Borromean windows of AABC and its parts, in two-Yukawa wells

Particles move in the three-dimensional continuum at zero total momentum, with H = Σkᵢpᵢ² + gΣxᵢⱼ v(rᵢⱼ), p = −i∇ and v(r) = 2.5 exp(−2r)/r − exp(−r)/r. Here k = ħ²/2m is 1 for A, 1/3 for B and 1/3 for C, and x is 0 for AA, 1 for AB, 1 for AC and 0 for BC. Like particles are bosons. For AAB, AAC, ABC and AABC, numbered as written, bound the critical g above which H has negative spectrum. Which can be bound while none of their parts is?

Bounds are rounded outwards (lower ones down, upper ones up), which can only narrow a proved window. The table's ratios come from the printed bounds, and are also rounded outwards.

Counting nodes at zero energy shows that p² + gv first binds at g₀ ∈ [7.5426, 7.5427]. So a pair binds at g₀(kᵢ + kⱼ)/x, which is in [10.056, 10.057] for AB and [10.056, 10.057] for AC.
If the kinetic energy T is at least Σaᵢⱼpᵢⱼ², with each pᵢⱼ conjugate to rᵢⱼ, then H ≥ 0 for g ≤ g₀ min(a/x). The naive shares (kᵢ + kⱼ)/(number of bodies − 1) drop each pair's overall motion, and Hall and Post's (kᵢ + kⱼ)(mᵢ + mⱼ)/Σm do not. Better still, take a simplex with squared edges Dᵢⱼ, put (Dⱼₗ − Dᵢₗ)/2Dᵢⱼ of each spectator's pₗ into pᵢⱼ, match T whenever pᵢ = −pⱼ and the rest vanish, and tune D until a is nearly proportional to x. Shares and their equations are exact rationals, used unrounded, and decimals of a/x are rounded down. In the other direction, a trial state has negative energy above g = ⟨T⟩/⟨−Σxv⟩.

AAB. For AB, the naive a/x = 2/3 gives 5.028, and Hall and Post's 16/15 gives 8.045. Edges D₁₂ = 61 and D₁₃ = 35 give p₁₂ = (p₁ − p₂)/2 and p₁₃ = (p₁ − p₃)/2 − (13/35)p₂. Matching needs
a₁₂ + 1.5188 a₁₃ ≈ 2
(1/4) a₁₂ + 1.0165 a₁₃ ≈ 1.333
so T ≈ 0.01260 p₁₂² + 1.309 (p₁₃² + p₂₃²). Now a/x ≥ 1.308, and nothing binds up to 9.865.

AAC. For AC, the naive a/x = 2/3 gives 5.028, and Hall and Post's 16/15 gives 8.045. Edges D₁₂ = 61 and D₁₃ = 35 give p₁₂ = (p₁ − p₂)/2 and p₁₃ = (p₁ − p₃)/2 − (13/35)p₂. Matching needs
a₁₂ + 1.5188 a₁₃ ≈ 2
(1/4) a₁₂ + 1.0165 a₁₃ ≈ 1.333
so T ≈ 0.01260 p₁₂² + 1.309 (p₁₃² + p₂₃²). Now a/x ≥ 1.308, and nothing binds up to 9.865.

ABC. For AB and AC, the naive a/x = (2/3, 2/3) gives 5.028, and Hall and Post's (16/21, 16/21) gives 5.746. Edges D₁₂ = 21, D₁₃ = 21 and D₂₃ = 23 give p₁₂ = (p₁ − p₂)/2 + (1/21)p₃, p₁₃ = (p₁ − p₃)/2 + (1/21)p₂ and p₂₃ = (p₂ − p₃)/2. Matching needs
a₁₂ + 0.2046 a₁₃ + (1/4) a₂₃ ≈ 1.333
0.2046 a₁₂ + a₁₃ + (1/4) a₂₃ ≈ 1.333
0.2999 a₁₂ + 0.2999 a₁₃ + a₂₃ ≈ 0.6667
so T ≈ 1.106 p₁₂² + 1.106 p₁₃² + 0.003225 p₂₃². Now a/x ≥ (1.106, 1.106), and nothing binds up to 8.342.

AABC. For AB and AC, the naive a/x = (4/9, 4/9) gives 3.352, and Hall and Post's (2/3, 2/3) gives 5.028. Edges D₁₂ = 120, D₁₃ = 82, D₁₄ = 82 and D₃₄ = 69 give p₁₂ = (p₁ − p₂)/2, p₁₃ = (p₁ − p₃)/2 − (19/82)p₂ − (13/164)p₄, p₁₄ = (p₁ − p₄)/2 − (19/82)p₂ − (13/164)p₃ and p₃₄ = (p₃ − p₄)/2. Matching needs
a₁₂ + 1.0708 a₁₃ + 1.0708 a₁₄ ≈ 2
(1/4) a₁₂ + 1.0720 a₁₃ + 0.3588 a₁₄ + (1/4) a₃₄ ≈ 1.333
(1/4) a₁₂ + 0.3588 a₁₃ + 1.0720 a₁₄ + (1/4) a₃₄ ≈ 1.333
0.3540 a₁₃ + 0.3540 a₁₄ + a₃₄ ≈ 0.6667
so T ≈ 0.01253 p₁₂² + 0.9280 (p₁₃² + p₂₃²) + 0.9280 (p₁₄² + p₂₄²) + 0.009558 p₃₄². Now a/x ≥ (0.9280, 0.9280), and nothing binds up to 6.999.

Sums of correlated Gaussians (their number and time in brackets) give upper bounds. A cluster also has negative spectrum once any part of it does, which gives the better upper bound 10.057 for AAB (from AB) and 10.057 for AAC (from AC). The last column is the critical g relative to the g at which one of the cluster's pairs first binds, so it is at most 1.
cluster | critical g ≥ | ≤, small basis | ≤, large basis | ratio
AAB | 9.865 | 10.126 (8, 0.2 s) | 10.074 (32, 0.9 s) | [0.980, 1.000]
AAC | 9.865 | 10.126 (8, 0.2 s) | 10.074 (32, 0.9 s) | [0.980, 1.000]
ABC | 8.342 | 9.907 (8, 0.08 s) | 9.541 (32, 0.7 s) | [0.829, 0.949]
AABC | 6.999 | 8.822 (10, 0.3 s) | 8.637 (48, 5.2 s) | [0.695, 0.859]
For AAB no window below the pair's 10.056 is proved. For AAC no window below the pair's 10.056 is proved. ABC is bound with no bound part for 9.541 < g ≤ 10.056. AABC has negative spectrum before any pair does, but ABC is only excluded up to 8.342, so which of them binds first is undecided.